Free energy of a spin-1 Heisenberg cluster of seven sites

Quantum spins a, b, c, d, e, f, g of size 1 have H = ΣJ S·S′ = 3 (a·c + a·f + b·c + c·e + e·f) + a·d + b·d + c·d + d·e + d·g. With ħ and Boltzmann's constant 1, bound F = −T ln Z at T = 4.

Bounds are rounded outwards (lower ones down, upper ones up), and the gaps between them come from the printed numbers.

There are 3⁷ = 2187 states. With X = S(S + 1) = 2, the means mₙ of Hⁿ over them are m₁ = 0, m₂ = ΣJ²XX′/3 = (5×9×2² + 5×2²)/3 = 200/3 and, with three triangles, acd, bcd and cde, m₃ = (2/3)ΣΠ(JX) − ΣJ³XX′/6 = (2/3)(3×24) − 560/6 = −136/3. Exact integer traces give the next ones as 115328/9, −84080/3, 33013160/9, −141291976/9.

Adding angular momenta, 3 c·(a + b + e) ≥ −12, d·(a + b + c + e + g) ≥ −6 and 3 f·(a + e) ≥ −9, so H ≥ −27. Parallel spins give the ceiling 20.

Z/2187 is the mean over the spectrum of φ(x) = exp(−(1/4)x), whose derivatives alternate in sign. A Gauss, Radau or Lobatto rule replaces the spectrum by a few weighted nodes with the same first K moments. It fixes none, one or both of those two ends as nodes, and the others are the roots of an orthogonal polynomial. By Hermite's remainder it overestimates Z if it has a node at −27, and otherwise underestimates it.
K = 2: Radau gives (200/2387) φ(−27) + 0.9162 φ(200/81) ≈ 71.56 + 0.49, so F ≥ −47.871.
   Radau gives (6/7) φ(−10/3) + (1/7) φ(20) ≈ 1.972 + 0.001, so F ≤ −33.479.
K = 3: Lobatto gives 0.0398185 φ(−27) + 0.8678 φ(−316/355) + 0.09238 φ(20) ≈ 34.007 + 1.084 + 0.001, so F ≥ −44.994.
   Gauss, from the roots of 75x² + 51x − 5000, gives 0.479197 φ(−8.51204) + 0.520803 φ(7.83204) ≈ 4.024 + 0.074, so F ≤ −36.403.
K = 4: Radau, from the roots of 144894x² − 661359x − 7783336, gives 0.016216 φ(−27) + 0.60961 φ(−5.3941) + 0.37417 φ(9.9585) ≈ 13.85 + 2.35 + 0.03, so F ≥ −41.909.
   Radau, from the roots of 19515x² + 153990x − 831934, gives 0.29130 φ(−11.574) + 0.6620 φ(3.683) + 0.04666 φ(20) ≈ 5.260 + 0.264 + 0.0003, so F ≤ −37.597.
K = 5: Lobatto, from the roots of x² + 2.8205x − 47.144, gives 0.0087030 φ(−27) + 0.4149 φ(−8.420) + 0.54154 φ(5.599) + 0.034822 φ(20) ≈ 7.433 + 3.405 + 0.134 + 0.0002, so F ≥ −40.343.
   Gauss, from the roots of x³ + 1.953576x² − 190.8849x − 84.90506, gives 0.1548949 φ(−14.61607) + 0.650364 φ(−0.443243) + 0.19474 φ(13.106) ≈ 5.98352 + 0.72658 + 0.00735, so F ≤ −38.379.
K = 6: Radau, from the roots of x³ − 4.904x² − 159.6x + 283.4, gives 0.0047572 φ(−27) + 0.25401 φ(−11.353) + 0.60558 φ(1.717) + 0.13565 φ(14.54) ≈ 4.063 + 4.340 + 0.394 + 0.004, so F ≥ −39.461.
   Radau, from the roots of x³ + 11.9408x² − 112.077x − 510.665, gives 0.0891800 φ(−16.8023) + 0.53773 φ(−3.594) + 0.34914 φ(8.456) + 0.023948 φ(20) ≈ 5.951 + 1.321 + 0.042 + 0.0002, so F ≤ −38.720.

Twenty traces took 5 s. Gaps are relative to −T ln 2187 − F, which is 8.18 at the last row's midpoint, and some odd K are skipped.
K | F ≥ | F ≤ | gap
6 | −39.461 | −38.720 | 9.1%
7 | −39.111 | −38.863 | 3.0%
8 | −38.995 | −38.919 | 0.93%
9 | −38.957 | −38.936 | 0.26%
10 | −38.9466 | −38.9414 | 0.064%
12 | −38.94331 | −38.94305 | 0.0032%
14 | −38.9431463 | −38.9431371 | 0.00011%
15 | −38.9431413 | −38.9431397 | 2.0×10⁻⁵%
For the lower bound at K = 6, the bond-by-bond floor −40 gives −41.288, and the floor −24.36 from a certified diagonalization gives −39.260.

The susceptibility has χT = tr M²e^(−H/T)/Z, with M = ΣSᶻ. The same rules bound that trace, on the spectrum weighted by M², and it is divided by the opposite bound on Z. The mean of M² over all states is ΣX/3 = 14/3, that of M²H is (2/9)ΣJXX′ = 160/9, and higher powers of H give 10616/27, 31232/9, 2242232/27, 25440880/27. With K = 12:
T | F ≥ | F ≤ | χT ≥ | χT ≤
16 | −125.152 | −125.151 | 3.707 | 3.708
8 | −65.750 | −65.749 | 3.006 | 3.007
4 | −38.944 | −38.943 | 2.118 | 2.119
2 | −29.00 | −28.93 | 1.28 | 1.40
1 | −26.71 | −25.56 | 0.22 | 3.93